Casimir bounds for Ni₁₂ as a 12-site fragment of the face-centred cubic lattice

All 12 sites are Ni²⁺ (s = 1). H = Σ J Sᵢ·Sⱼ over 25 bonds (model values, cm⁻¹):
J = 10 on 1–2, 1–3, 2–3, 2–6, 2–7, 2–8, 2–9, 3–8, 3–9, 4–5, 4–6, 4–10, 4–11, 5–7, 5–10, 5–11, 6–7, 6–8, 6–11, 7–9, 7–11, 8–9, 10–11, 10–12, 11–12
Bound E₀, the lowest of its 531,441 energies, by splitting H into solvable pieces.

Bounds are rounded outwards (lower ones down, upper ones up). Gaps, the slack and its shares come from the printed numbers.

If H is a sum of pieces, E₀ is at least the sum of their lowest eigenvalues. S(A) sums the spins on the sites A, so S(A)² = Σ s(s+1) + 2Σ Sᵢ·Sⱼ. Two such spins of sizes a and b, coupled to c (written a ⊗ b → c), have S(A)·S(B) = [c(c+1) − a(a+1) − b(b+1)]/2. Images are under the 4 symmetries generated by (4 5)(6 7)(8 9) and (1 12)(2 11)(3 10)(4 8)(5 9).

Minimizing each bond, E₀ ≥ −25×10×1×(1 + 1) = −500. That would need S₂·S(1,3,6,7,8,9) = −6×2 = −12, below its minimum −7.

A star is a site with some of its neighbours. A linear program shares the couplings among stars:
  5 S₂·S(1,3,6,7,8,9) ≥ −5×1×(6 + 1) = −35; likewise S₁₁·S(4,5,6,7,10,12)
  5 S₆·S(2,4,7,8,11) ≥ −5×1×(5 + 1) = −30; likewise S₇·S(2,5,6,9,11)
  5 S₃·S(1,2,8,9) ≥ −5×1×(4 + 1) = −25; likewise S₁₀·S(4,5,11,12)
  5 S₄·S(5,6,10,11) ≥ −5×1×(4 + 1) = −25; likewise S₅·S(4,7,10,11), S₈·S(2,3,6,9) and S₉·S(2,3,7,8)
  5 S₁·S(2,3) ≥ −5×1×(2 + 1) = −15; likewise S₁₂·S(10,11)
Pairs in several pieces get their full J: 2×5 = 10 on 1–2, 1–3, 2–3, 2–6, 2–8, 3–8, 4–5, 4–6, 6–7 (and pairs equivalent by symmetry). So E₀ ≥ −2×35 − 2×30 − 2×25 − 4×25 − 2×15 = −310. No weights do better: ⟨Sᵢ·Sⱼ⟩ = −2 on 1–2; −1 on 1–3, 2–3, 2–6, 2–8, 4–5, 6–7; −1.5 on 3–8, 4–6 (and images) obeys all such inequalities at this energy. But it makes S(2,3,8,9)² = 8 + 2×(−4×1 − 2×1.5) = −6, below its minimum 0.

Adding triangles and tetrahedra:
  5 S₆·S(2,4,7,8,11) ≥ −5×1×(5 + 1) = −30; likewise S₇·S(2,5,6,9,11)
  5 S₆·S(2,4,8,11) ≥ −5×1×(4 + 1) = −25; likewise S₇·S(2,5,9,11)
  5 S(2,3,8,9)² ≥ 0; likewise S(4,5,10,11)²
  10 S₁·S(2,3) ≥ −10×1×(2 + 1) = −30; likewise S₁₂·S(10,11)
Pairs in several pieces get their full J: 2×5 = 10 on 2–6, 4–6, 6–7 (and pairs equivalent by symmetry). Subtract the squares' s(s+1) terms, 40×2 = 80. So E₀ ≥ −2×30 − 2×25 − 2×30 − 80 = −250. Bicliques such as S(2,3)·S(1,8,9) gain nothing.

Any state's mean energy bounds E₀ from above. A collinear state with 2, 3, 5, 6, 10 down frustrates 2–3, 2–6, 4–11, 5–10, 7–9, 7–11, 8–9, 11–12 and gives −17×10 + 8×10 = −90. In a coupled state Sᵢ acts as gᵢS(A) (projection theorem), with g = 1 at first. Joining A to B adds the energy K times the product S(A)·S(B), where K = Σ J gᵢgⱼ over the bonds between them:
  Align S(2,3) to 2: g = 1/2, inner bonds 10×1 = 10.
  Align S(4,7) to 2: g = 1/2.
  Align S(6,9) to 2: g = 1/2.
  Align S(10,11) to 2: g = 1/2, inner bonds 10×1 = 10.
  S₁ with S(2,3), 1 ⊗ 2 → 1: product (2 − 2 − 6)/2 = −3, K = 2×10×(1/2) = 10, energy −30; g scales by (2 − 3)/2 = −1/2 and 3/2.
  S(1,2,3) with S₈, 1 ⊗ 1 → 1: product (2 − 2 − 2)/2 = −1, K = 2×10×(3/4) = 15, energy −15; g scales by 1/2 and 1/2.
  S(10,11) with S₁₂, 2 ⊗ 1 → 1: product (2 − 6 − 2)/2 = −3, K = 2×10×(1/2) = 10, energy −30; g scales by (6 − 3)/2 = 3/2 and −1/2.
  S₅ with S(10,11,12), 1 ⊗ 1 → 1: product (2 − 2 − 2)/2 = −1, K = 2×10×(3/4) = 15, energy −15; g scales by 1/2 and 1/2.
  S(4,7) with S(5,10,11,12), 2 ⊗ 1 → 1: product (2 − 6 − 2)/2 = −3, K = 2×10×(1/2)×(1/2) + 3×10×(3/8)×(1/2) = 10.625, energy −31.875; g scales by (6 − 3)/2 = 3/2 and −1/2.
  S(1,2,3,8) with S(4,5,7,10,11,12), 1 ⊗ 1 → 2: product (6 − 2 − 2)/2 = 1, K = 10×(3/8)×(3/4) = 2.8125, energy 2.8125; g scales by 1/2 and 1/2.
  S(1…5,7,8,10,11,12) with S(6,9), 2 ⊗ 2 → 0: product (0 − 6 − 6)/2 = −6, K = 3×10×(3/16)×(1/2) + 3×10×(3/8)×(1/2) + 2×10×(1/4)×(1/2) + 10×(−3/32)×(1/2) = 335/32, energy −62.8125.
So E₀ ≤ 2×10 − 2×30 − 2×15 − 31.875 + 2.8125 − 62.8125 = −161.875, with S = 0.

method | certified E₀ | relative gap to −172.48
25 bonds | ≥ −500.00 | 190%
+ 234 stars | ≥ −310.00 | 80%
+ 18 triangles and tetrahedra | ≥ −250.00 | 45%
+ 35 bicliques | ≥ −250.00 | 45%
+ mixtures of S(A)², S(B)², S(A)·S(B) on pairs, ≤ 6 connected sites, stars or bicliques (0.2 s) | ≥ −194.69 | 13%
SDP, ⟨O†O⟩ ≥ 0 for O linear in the spins (24 moments, <0.1 s) | ≥ −237.21 | 38%
SDP, O quadratic (651 moments, 0.7 s) | ≥ −178.40 | 3.4%
collinear | ≤ −90.00 | 48%
coupled | ≤ −161.87 | 6.2%
matrix-product state (80 multiplets kept, S = 0, 1 s) | ≤ −172.48 | 0

Uncertified ⟨Sᵢ·Sⱼ⟩, averaged over images, in the matrix-product state (coupled state in brackets): −1.418 (−1.500) on 1–2, −1.516 (−1.500) on 1–3, 0.958 (1.000) on 2–3, −0.138 (−0.141) on 2–6, −0.739 (−0.656) on 2–8, −0.767 (−0.656) on 3–8, −0.603 (−0.750) on 4–5, −1.079 (−0.938) on 4–6, −1.203 (−1.125) on 6–7. The last split's slack, −172.48 + 250 = 77.52, divides among its pieces by how far their means in that state (from unrounded correlations) exceed their minima:
piece | mean | minimum | share with images
5 S(2,3,8,9)² | 13.4 | 0 | 35%
5 S₆·S(2,4,8,11) | −12.2 | −25 | 33%
5 S₆·S(2,4,7,8,11) | −18.2 | −30 | 30%
10 S₁·S(2,3) | −29.33 | −30 | 2%